Weighted clusters for the spin-1/2 XY model on a 3/8-depleted simple cubic lattice, J = (0.8, 1), Δ = 0

Spins 1/2 sit on an infinite simple cubic lattice with 3/8 of its sites removed. Its 3D cell has five sites (A, B1 to B4), and B2(1,0,0) is B2 shifted by (1,0,0) cells. Each cell's eight bonds form two symmetry classes:
class 1, J₁ = 0.8: B1–B2, B1–B2(1,0,0), B3–B4, B3–B4(−1,0,0) (making chains)
class 2, J₂ = 1: A–B1, A–B2(0,−1,0), A–B3, A–B4(0,0,1) (making four-arm stars)
H = Σ J (SˣᵢSˣⱼ + SʸᵢSʸⱼ + Δ SᶻᵢSᶻⱼ) counts each bond once, with Δ = 0 and ħ = 1. Bound the ground-state energy per site, e.

Bounds are rounded outwards (lower ones down, upper ones up). Unless stated otherwise, gaps and percentages come from the printed numbers.

Let t₁, t₂ be the means of ⟨SˣSˣ + SʸSʸ⟩ over each class and z₁, z₂ those of ⟨SᶻSᶻ⟩ over each class. Then e = 0.64 t₁ + 0.8 t₂. One bond splits by its total Sᶻ, with levels −0.4, 0.4, 0 in class 1; −0.5, 0.5, 0 in class 2. Term by term, e ≥ −(4/5) × 0.4 − (4/5) × 0.5 = −0.7200.

Any state bounds e from above. These repeat a unit along the given cell vectors, perhaps with commuting or disjoint gates on top, so that interval arithmetic can evaluate them on the infinite lattice.
optimized unit | repeated by | e ≤
ten unentangled spins | (1,1,1) (1,0,0) (0,1,−1) | −0.36 + 10⁻⁶
ten spins with 16 commuting gates exp(−iθSᶻSᶻ), one a bond, in local axes | (1,1,1) (1,0,0) (0,1,−1) | −0.3968
one 10-site cluster | (1,1,1) (1,0,0) (0,1,−1) | −0.3845
two 10-site clusters joined by four 4-site gates | (2,0,0) (1,1,1) (0,1,−1) | −0.3977

For Anderson's cluster bound, spread one cell's total couplings, 3.2 for t₁, 4 for t₂, 0 for z₁ and 0 for z₂, over the matching terms in a cluster, to make an operator W. Averaged over its symmetry copies, ⟨W⟩ = 5e in the ground state, so e ≥ λ/5 for its lowest eigenvalue λ. The weights can be tuned, and other terms added with weights that cancel over equivalent places, since neither changes that average. These are six of 45 clusters tried with tuned weights, each the best trade-off of bound and simplicity in its size range, except V, picked as a weaker contrast:
I, A with two of its four neighbours and two further sites: A, B1, B2(0,−1,0), B1(0,−1,0), B1(−1,−1,0)
II, A with its four neighbours and two further sites: A, B1, B2(0,−1,0), B3, B4(0,0,1), B1(0,−1,0), B1(−1,−1,0)
III, A with its four neighbours and four further sites: A, B1, B2(0,−1,0), B3, B4(0,0,1), B4, B3(0,0,1), B4(−1,0,0), B3(1,0,1)
IV, B1 with its three neighbours and seven further sites: B1, A, B2(0,−1,0), B2, B2(1,0,0), A(0,1,0), A(1,1,0), B3, B4(0,0,1), B1(1,0,0), B1(−1,0,0)
V, a dodecagon: A, B1, B2, A(0,1,0), B3(0,1,0), B4(0,1,0), A(0,1,−1), B2(0,0,−1), B1(−1,0,−1), A(−1,0,−1), B4(−1,0,0), B3
VI, B1 with its three neighbours and ten further sites: B1, A, B2, B2(1,0,0), A(0,1,0), A(1,1,0), B3, B4(0,0,1), B1(−1,0,0), B1(1,0,0), B2(0,−1,0), A(−1,0,0), B3(0,0,1), B4(−1,0,0)

The table has certified lower bounds on e, with the number of free weights in brackets. The gap is from a row's best bound to the best trial state's energy, relative to that energy's magnitude, 0.3977.
cluster | sites | bonds by class | equal weights | tuned weights | added pair terms | added four-site terms | gap | seconds
I | 5 | 2+2 | −0.4772 | −0.4607 (2) | none free | none free | 16% | <0.1
II | 7 | 2+4 | −0.4508 | −0.4377 (4) | −0.4331 (8) | −0.4327 (27) | 8.8% | 0.3
III | 9 | 4+4 | −0.4374 | −0.4293 (2) | −0.4274 (4) | −0.4273 (12) | 7.4% | 1
IV | 11 | 4+6 | −0.4378 | −0.4228 (8) | −0.4181 (20) | not run | 5.1% | 1
V | 12 | 4+8 | −0.4701 | none free | none free | not run | 18% | 0.3
VI | 14 | 6+7 | −0.4587 | −0.4209 (18) | −0.4141 (86)* | not run | 4.1% | 54
A * marks a search that stopped early. On VI, tuned weights close 62% of the gap from −0.4587 and added pair terms 11%. The 11 sites of IV beat the 12 of V by 0.052.

Number the sites of IV from 1 to 11. Each row's terms share its weight evenly.
for | terms | equal weight | mean in a ground state of that W | tuned weight
t₁ | 1–4, 1–5 | 1.6 | −0.267 | 2.8
t₁ | 4–11, 5–10 | 1.6 | −0.347 | 0.4
t₂ | 1–2 | 2/3 | −0.237 | 2.2
t₂ | 2–3 | 2/3 | −0.314 | 0.4
t₂ | 2–8, 2–9 | 4/3 | −0.314 | 0.8
t₂ | 4–6, 5–7 | 4/3 | −0.315 | 0.6
z₁ | 1–4, 1–5 | 0 | −0.053 | −0.5
z₁ | 4–11, 5–10 | 0 | −0.105 | 0.5
z₂ | 1–2 | 0 | −0.035 | −1
z₂ | 2–3 | 0 | −0.069 | 0.3
z₂ | 2–8, 2–9 | 0 | −0.069 | 0.6
z₂ | 4–6, 5–7 | 0 | −0.079 | 0.1
Equal weights let t₂ be −0.315 on 4–6 but −0.237 on the equivalent 1–2. Tuning gives these two terms the weights 0.30 and 2.2, and both means become −0.290 in a mixture of the tuned W's lowest states. For total Sᶻ = 1/2, 3/2, 5/2, 7/2, 9/2, W's lowest levels are −2.1136, −2.0772, −1.9895, −1.7433, −1.1894, and no other sector goes below the least of them. With these rounded weights, interval Cholesky factorization proves W ≥ −2.1137, so e ≥ −0.4228.

That optimum still tells apart operators that the lattice makes equivalent. Added terms equalize the sets (a), (b) and (c) in turn, each the best of up to four tried, using five of the twelve further free weights.
set | added terms | mean just before its turn | weight
(a) | SˣSˣ + SʸSʸ on 1–8, 1–9 | 0.243 | −0.49
(a) | SˣSˣ + SʸSʸ on 3–8, 3–9 | 0.267 | 0.49
(b) | SˣSˣ + SʸSʸ on 1–6, 1–7 | 0.235 | 0.07
(b) | SˣSˣ + SʸSʸ on 2–4, 2–5 | 0.238 | −0.81
(b) | SˣSˣ + SʸSʸ on 6–11, 7–10 | 0.262 | 0.74
(c) | Sᶻ₁Sᶻ₆, Sᶻ₁Sᶻ₇ | −0.006 | 0.01
(c) | Sᶻ₂Sᶻ₄, Sᶻ₂Sᶻ₅ | −0.009 | −0.34
(c) | Sᶻ₆Sᶻ₁₁, Sᶻ₇Sᶻ₁₀ | 0.009 | 0.33
The twelve earlier weights are now 2, 1.2, 0.74, 1.23, 0.61, 1.42, 0.22, −0.22, 0.52, −0.78, 0.84, −0.58. With this rounding, W ≥ −2.0988, so e ≥ −0.4198, a gain of 0.003. With unrounded weights, the three steps bring 45.8%, 25.5% and 28.7% of the gain. The table's −0.4181 comes from a separate certificate, with all 20 free weights tuned to seven decimals.

The best lower bound is the table's entry for VI with added pair terms, whose certificate isn't printed. So −0.4141 ≤ e ≤ −0.3977, which is 0.0377 to 0.0541 below the unentangled state's −0.36. Quantum Monte Carlo on 1080 sites at temperature 1/40 gives an uncertified −0.4024 ± 0.0001, 71% of the way from the lower bound to the upper.
uncertified mean | optimum of cluster VI | best trial state | difference × coefficient in e
t₁ | −0.2914 | −0.2744 | 0.0109
t₂ | −0.2843 | −0.2777 | 0.0053
z₁ | −0.0587 | −0.0457 | 0.0000
z₂ | −0.0530 | −0.0493 | 0.0000
The last column adds up to 0.0162, which differs from cluster VI's gap of 0.0164 as its optimum's means are only approximate.

Retuning cluster IV, without added terms, at other values of Δ gives these bounds, beside its uncertified means:
Δ | e ≥ | t₁ | t₂ | z₁ | z₂
−0.6 | −0.3785 | −0.29 | −0.29 | −0.04 | −0.04
−0.4 | −0.3912 | −0.29 | −0.29 | −0.05 | −0.05
−0.2 | −0.4060 | −0.30 | −0.29 | −0.06 | −0.05
0.2 | −0.4415 | −0.30 | −0.29 | −0.07 | −0.06
0.4 | −0.4623 | −0.30 | −0.28 | −0.08 | −0.07
0.8 | −0.5102 | −0.29 | −0.27 | −0.10 | −0.09
Used as a trial state at another Δ, the original ground state has energy e + (0.64 z₁ + 0.8 z₂)(Δ), which can't be below that row's bound. Since e ≤ −0.3977, Δ = 0.8 gives 0.64 z₁ + 0.8 z₂ ≥ (−0.5102 + 0.3977)/0.8 ≥ −0.141 and Δ = −0.6 gives 0.64 z₁ + 0.8 z₂ ≤ (−0.3785 + 0.3977)/(−0.6) ≤ −0.032.